A two-dimensional donor in a disc with a magnetic field: hypervirial bounds

In effective atomic units, H = ½(−i∇ + A)² − 1/r acts in the 2D continuum region r < 6, with ψ = 0 at r = 6. The vector potential A_φ = 0.125r describes a uniform field B = 0.25. States go as e^(imφ). Use moments of the density to locate E, the lowest level with m = −1, and its force on the wall at r = R = 6, meaning −∂E/∂R at fixed potential. Levels are counted within that sector.

Bounds, including intermediate ones, are rounded outwards (lower ones down, upper ones up), and the e at which the search starts is rounded down. Gaps come from the printed numbers.

Here ½(m/r + A_φ)² = 0.5/r² − 0.125 + 0.0078125r². With r = 6x and e = 72E, u = √r × (radial function) obeys −u″ + Qu = eu, where Q = (3/4)/x² − 12/x − 9 + (81/4)x². Let ∫u² dx = 1 and w = u′(1)². For g(0) = 0, the commutator with g∂ + ∂g gives ⟨Dg⟩ = g(1)w, where Dg = ½g‴ + 2(e − Q)g′ − Q′g. So
  g = x: w = 2e + 12⟨1/x⟩ + 18 − 81⟨x²⟩
  g = x²: w = 4e⟨x⟩ − (3/2)⟨1/x⟩ + 36 + 36⟨x⟩ − (243/2)⟨x³⟩
  g = x³: w = 6e⟨x²⟩ + 60⟨x⟩ + 54⟨x²⟩ − 162⟨x⁴⟩
  g = x⁴: w = 8e⟨x³⟩ + (15/2)⟨x⟩ + 84⟨x²⟩ + 72⟨x³⟩ − (405/2)⟨x⁵⟩
  g = x⁵: w = 10e⟨x⁴⟩ + 24⟨x²⟩ + 108⟨x³⟩ + 90⟨x⁴⟩ − 243⟨x⁶⟩
  g = x⁶: w = 12e⟨x⁵⟩ + (105/2)⟨x³⟩ + 132⟨x⁴⟩ + 108⟨x⁵⟩ − (567/2)⟨x⁷⟩
  g = x⁷: w = 14e⟨x⁶⟩ + 96⟨x⁴⟩ + 156⟨x⁵⟩ + 126⟨x⁶⟩ − 324⟨x⁸⟩
  g = x⁸: w = 16e⟨x⁷⟩ + (315/2)⟨x⁵⟩ + 180⟨x⁶⟩ + 144⟨x⁷⟩ − (729/2)⟨x⁹⟩
If Dg > 0 inside and g(1) ≤ 0, the two sides have opposite signs, so no level has that e. Dg is linear in e, so checking two energies excludes all between. The windows below are placed knowing the levels, from local-energy bounds.

The terms −0.125 + 0.0078125r² are at least −0.125. Removing the wall at r = 6 lowers every level, to the Coulomb level n = 1 + 1/2 = 3/2, so E ≥ −1²/(2·1.5²) − 0.125 ≥ −0.3473. The search therefore starts at e = −26.

g = x + 6x² − 106x³ + 422x⁴ − 817x⁵ + 868x⁶ − 489x⁷ + 115x⁸ has g(1) = 0 and
  x·Dg = e(2x + 24x² − 636x³ + 3376x⁴ − 8170x⁵ + 10416x⁶ − 6846x⁷ + 1840x⁸) + 3 + 234x − 2979x² + 10035x³ − 13011x⁴ + 11274x⁵ − (99765/2)x⁶ + 157617x⁷ − 229518x⁸ + 158436x⁹ − (83835/2)x¹⁰.
At e = −26 that is 3 + 182x − 3603x² + 26571x³ − 100787x⁴ + 223694x⁵ − (641397/2)x⁶ + 335613x⁷ − 277358x⁸ + 158436x⁹ − (83835/2)x¹⁰, which stays above 1.2 on 0 < x < 1, coming closest near x = 0.19.
At e = −23 that is 3 + 188x − 3531x² + 24663x³ − 90659x⁴ + 199184x⁵ − (578901/2)x⁶ + 315075x⁷ − 271838x⁸ + 158436x⁹ − (83835/2)x¹⁰, which stays above 0.028 on 0 < x < 1, coming closest near x = 0.24.
This excludes −26 ≤ e ≤ −23.

g = 3x − 181x² + 1275x³ − 3429x⁴ + 4442x⁵ − 2818x⁶ + 708x⁷ has g(1) = 0 and
  x·Dg = e(6x − 724x² + 7650x³ − 27432x⁴ + 44420x⁵ − 33816x⁶ + 9912x⁷) + 615/2 − 6462x + (88533/2)x² − 112821x³ + (213789/2)x⁴ − 110778x⁵ + (1000953/2)x⁶ − 990198x⁷ + 798903x⁸ − 229392x⁹.
At e = −11 that is 615/2 − 6528x + (104461/2)x² − 196971x³ + (817293/2)x⁴ − 599398x⁵ + (1744905/2)x⁶ − 1099230x⁷ + 798903x⁸ − 229392x⁹, which stays above 0.99 on 0 < x < 1, coming closest near x = 0.45.
At e = −5 that is 615/2 − 6492x + (95773/2)x² − 151071x³ + (488109/2)x⁴ − 332878x⁵ + (1339113/2)x⁶ − 1039758x⁷ + 798903x⁸ − 229392x⁹, which stays above 0.69 on 0 < x < 1, coming closest near x = 0.12.
This excludes −11 ≤ e ≤ −5.

Local-energy bounds show that the lowest level is the only one between e = −23 and −11, with the next Δ ≈ 34.1 higher. For each degree of g, linear programs extend chains of excluded windows inwards from those two values until the steps become small, each aimed part of the way to the known level and checked exactly. On what is left, any g with g(1) = 1 puts w between the extremes of Dg.
degree | new windows | e ≥ | e ≤ | gap/Δ | w ≥ | w ≤ | seconds
4 | 0 | −23 | −11 | 0.35 | 0 | 13 | 0.07
6 | 0 | −23 | −11 | 0.35 | 0 | 11 | 0.1
8 | 9 | −21.9 | −18.0 | 0.11 | 2.1 | 4.5 | 0.3
10 | 12 | −20.50 | −19.55 | 0.028 | 3.20 | 3.70 | 0.4
12 | 18 | −20.17 | −19.76 | 0.012 | 3.38 | 3.58 | 0.6
14 | 8 | −20.09 | −19.80 | 0.0085 | 3.42 | 3.56 | 0.5
16 | 8 | −19.99 | −19.85 | 0.0041 | 3.478 | 3.538 | 0.6
The best of these give −0.2777 ≤ E ≤ −0.2756, and the force w/(2R³) = w/432 lies between 0.00805 and 0.00819.

The eigenfunction has e ≈ −19.88134, ⟨1/x⟩ ≈ 3.28158, ⟨x⟩ ≈ 0.383975 and ⟨x²⟩ ≈ 0.173968 (uncertified), so the first relation reads w ≈ −39.76268 + 39.37896 + 18.00000 − 14.09141 ≈ 3.52.